Contact wells on a network of wires

(a) A network has the vertices A, B, C, D, E, wires of lengths AB = 1, BC = 2, BD = 2, CE = 1 and CD = 1, and one infinite lead at A and one infinite lead at C. A continuous ψ on it has the energy ∫ψ′² − Σgᵢψ(i)², with g = (1/2, −1/2, 3/2, 1, 1) at the vertices. Enclose the lowest energy E₀.
(b) As in (a), with g = (1/2, −1/2, 3/2, 2, 1).
(c) As in (a), with g = (1/2, −1/2, 3/2, 3, 1).

Bounds are rounded outwards (lower ones down, upper ones up). Gaps and percentages come from the rounded numbers as printed.

(a) At fixed values v on the wells, the least ∫(ψ′² + κ²ψ²) is κv·Mv. A stretch of length L adds coth κL to M's diagonal at both ends and −1/sinh κL between them, and a half-line adds 1. So E₀ ≥ −κ² exactly when κM − diag g ≥ 0, and as no off-diagonal entry is positive it is enough that κ(Mv)ᵢ ≥ gᵢvᵢ for one positive v. Rational e^κ makes M rational.

κ = ln 5 gives (coth, 1/sinh) = (13/12, 5/12) for L = 1 and (313/312, 25/312) for L = 2. With v = (1, 1, 1, 1, 1),
  (5/3) ln 5 ≥ 1/2, as (Mv)₁ = 25/12 − 5/12 = 5/3
  (98/39) ln 5 ≥ −1/2, as (Mv)₂ = −5/12 + 241/78 − 25/312 − 25/312 = 98/39
  (127/39) ln 5 ≥ 3/2, as (Mv)₃ = −25/312 + 1301/312 − 5/12 − 5/12 = 127/39
  (62/39) ln 5 ≥ 1, as (Mv)₄ = −25/312 − 5/12 + 217/104 = 62/39
  (2/3) ln 5 ≥ 1, as (Mv)₅ = −5/12 + 13/12 = 2/3
so E₀ ≥ −ln²5 > −2.591.

κ = ln(8/3) gives (coth, 1/sinh) = (73/55, 48/55) for L = 1 and (4177/4015, 1152/4015) for L = 2. With v = (1, 2, 13, 9, 37),
  (32/55) ln(8/3) ≥ 1/2, as (Mv)₁ = 128/55 − 96/55 = 32/55
  −(1482/4015) ln(8/3) ≥ −1, as (Mv)₂ = −48/55 + 27366/4015 − 14976/4015 − 10368/4015 = −1482/4015
  (81562/4015) ln(8/3) ≥ 39/2, as (Mv)₃ = −2304/4015 + 49010/803 − 432/55 − 1776/55 = 81562/4015
  (37698/4015) ln(8/3) ≥ 9, as (Mv)₄ = −2304/4015 − 624/55 + 85554/4015 = 37698/4015
  (2077/55) ln(8/3) ≥ 37, as (Mv)₅ = −624/55 + 2701/55 = 2077/55
so E₀ ≥ −ln²(8/3) > −0.963.

κ = ln(5/2) gives (coth, 1/sinh) = (29/21, 20/21) for L = 1 and (641/609, 200/609) for L = 2. Then v = (0, 0, 1, 1, 2) has Mv = (0, −400/609, 1192/609, 902/609, 38/21), and κv·Mv = (1192/609 + 902/609 + 76/21) ln(5/2) < 3/2 + 1 + 4 = Σgv². So E₀ ≤ −ln²(5/2) < −0.839.

So −0.963 ≤ E₀ ≤ −0.839, a gap of 13% of |E₀|. Numerically (uncertified) E₀ ≈ −0.9509. On the same scale the lower bounds −2.591 and −0.963 miss it by 172% and 1.3%, and the upper by 12%.

(b) κ = ln 5 gives (coth, 1/sinh) = (13/12, 5/12) for L = 1 and (313/312, 25/312) for L = 2. With v = (1, 1, 1, 1, 1),
  (5/3) ln 5 ≥ 1/2, as (Mv)₁ = 25/12 − 5/12 = 5/3
  (98/39) ln 5 ≥ −1/2, as (Mv)₂ = −5/12 + 241/78 − 25/312 − 25/312 = 98/39
  (127/39) ln 5 ≥ 3/2, as (Mv)₃ = −25/312 + 1301/312 − 5/12 − 5/12 = 127/39
  (62/39) ln 5 ≥ 2, as (Mv)₄ = −25/312 − 5/12 + 217/104 = 62/39
  (2/3) ln 5 ≥ 1, as (Mv)₅ = −5/12 + 13/12 = 2/3
so E₀ ≥ −ln²5 > −2.591.

κ = ln 3 gives (coth, 1/sinh) = (5/4, 3/4) for L = 1 and (41/40, 9/40) for L = 2. With v = (1, 2, 8, 15, 18),
  (3/4) ln 3 ≥ 1/2, as (Mv)₁ = 9/4 − 3/2 = 3/4
  (27/40) ln 3 ≥ −1, as (Mv)₂ = −3/4 + 33/5 − 9/5 − 27/8 = 27/40
  11 ln 3 ≥ 12, as (Mv)₃ = −9/20 + 181/5 − 45/4 − 27/2 = 11
  (1107/40) ln 3 ≥ 30, as (Mv)₄ = −9/20 − 6 + 273/8 = 1107/40
  (33/2) ln 3 ≥ 18, as (Mv)₅ = −6 + 45/2 = 33/2
so E₀ ≥ −ln²3 > −1.207.

κ = ln(11/4) gives (coth, 1/sinh) = (137/105, 88/105) for L = 1 and (14897/14385, 3872/14385) for L = 2. Then v = (0, 0, 1, 2, 2) has Mv = (0, −3872/4795, 18596/14385, 55276/14385, 62/35), and κv·Mv = (18596/14385 + 110552/14385 + 124/35) ln(11/4) < 3/2 + 8 + 4 = Σgv². So E₀ ≤ −ln²(11/4) < −1.023.

So −1.207 ≤ E₀ ≤ −1.023, a gap of 16% of |E₀|. Numerically (uncertified) E₀ ≈ −1.1792. On the same scale the lower bounds −2.591 and −1.207 miss it by 120% and 2.4%, and the upper by 13%.

(c) κ = ln 7 gives (coth, 1/sinh) = (25/24, 7/24) for L = 1 and (1201/1200, 49/1200) for L = 2. With v = (1, 1, 1, 1, 1),
  (7/4) ln 7 ≥ 1/2, as (Mv)₁ = 49/24 − 7/24 = 7/4
  (267/100) ln 7 ≥ −1/2, as (Mv)₂ = −7/24 + 913/300 − 49/1200 − 49/1200 = 267/100
  (173/50) ln 7 ≥ 3/2, as (Mv)₃ = −49/1200 + 4901/1200 − 7/24 − 7/24 = 173/50
  (171/100) ln 7 ≥ 3, as (Mv)₄ = −49/1200 − 7/24 + 817/400 = 171/100
  (3/4) ln 7 ≥ 1, as (Mv)₅ = −7/24 + 25/24 = 3/4
so E₀ ≥ −ln²7 > −3.787.

κ = ln(9/2) gives (coth, 1/sinh) = (85/77, 36/77) for L = 1 and (6577/6545, 648/6545) for L = 2. With v = (1, 1, 2, 10, 3),
  (18/11) ln(9/2) ≥ 1/2, as (Mv)₁ = 162/77 − 36/77 = 18/11
  (9543/6545) ln(9/2) ≥ −1/2, as (Mv)₂ = −36/77 + 20379/6545 − 1296/6545 − 1296/1309 = 9543/6545
  (14716/6545) ln(9/2) ≥ 3, as (Mv)₃ = −648/6545 + 55144/6545 − 360/77 − 108/77 = 14716/6545
  (11932/595) ln(9/2) ≥ 30, as (Mv)₄ = −648/6545 − 72/77 + 27604/1309 = 11932/595
  (183/77) ln(9/2) ≥ 3, as (Mv)₅ = −72/77 + 255/77 = 183/77
so E₀ ≥ −ln²(9/2) > −2.263.

κ = ln 4 gives (coth, 1/sinh) = (17/15, 8/15) for L = 1 and (257/255, 32/255) for L = 2. Then v = (0, 0, 0, 1, 0) has Mv = (0, −32/255, −8/15, 182/85, 0), and κv·Mv = (182/85) ln 4 < 3 = Σgv². So E₀ ≤ −ln²4 < −1.921.

So −2.263 ≤ E₀ ≤ −1.921, a gap of 16% of |E₀|. Numerically (uncertified) E₀ ≈ −2.1967. On the same scale the lower bounds −3.787 and −2.263 miss it by 72% and 3.0%, and the upper by 13%.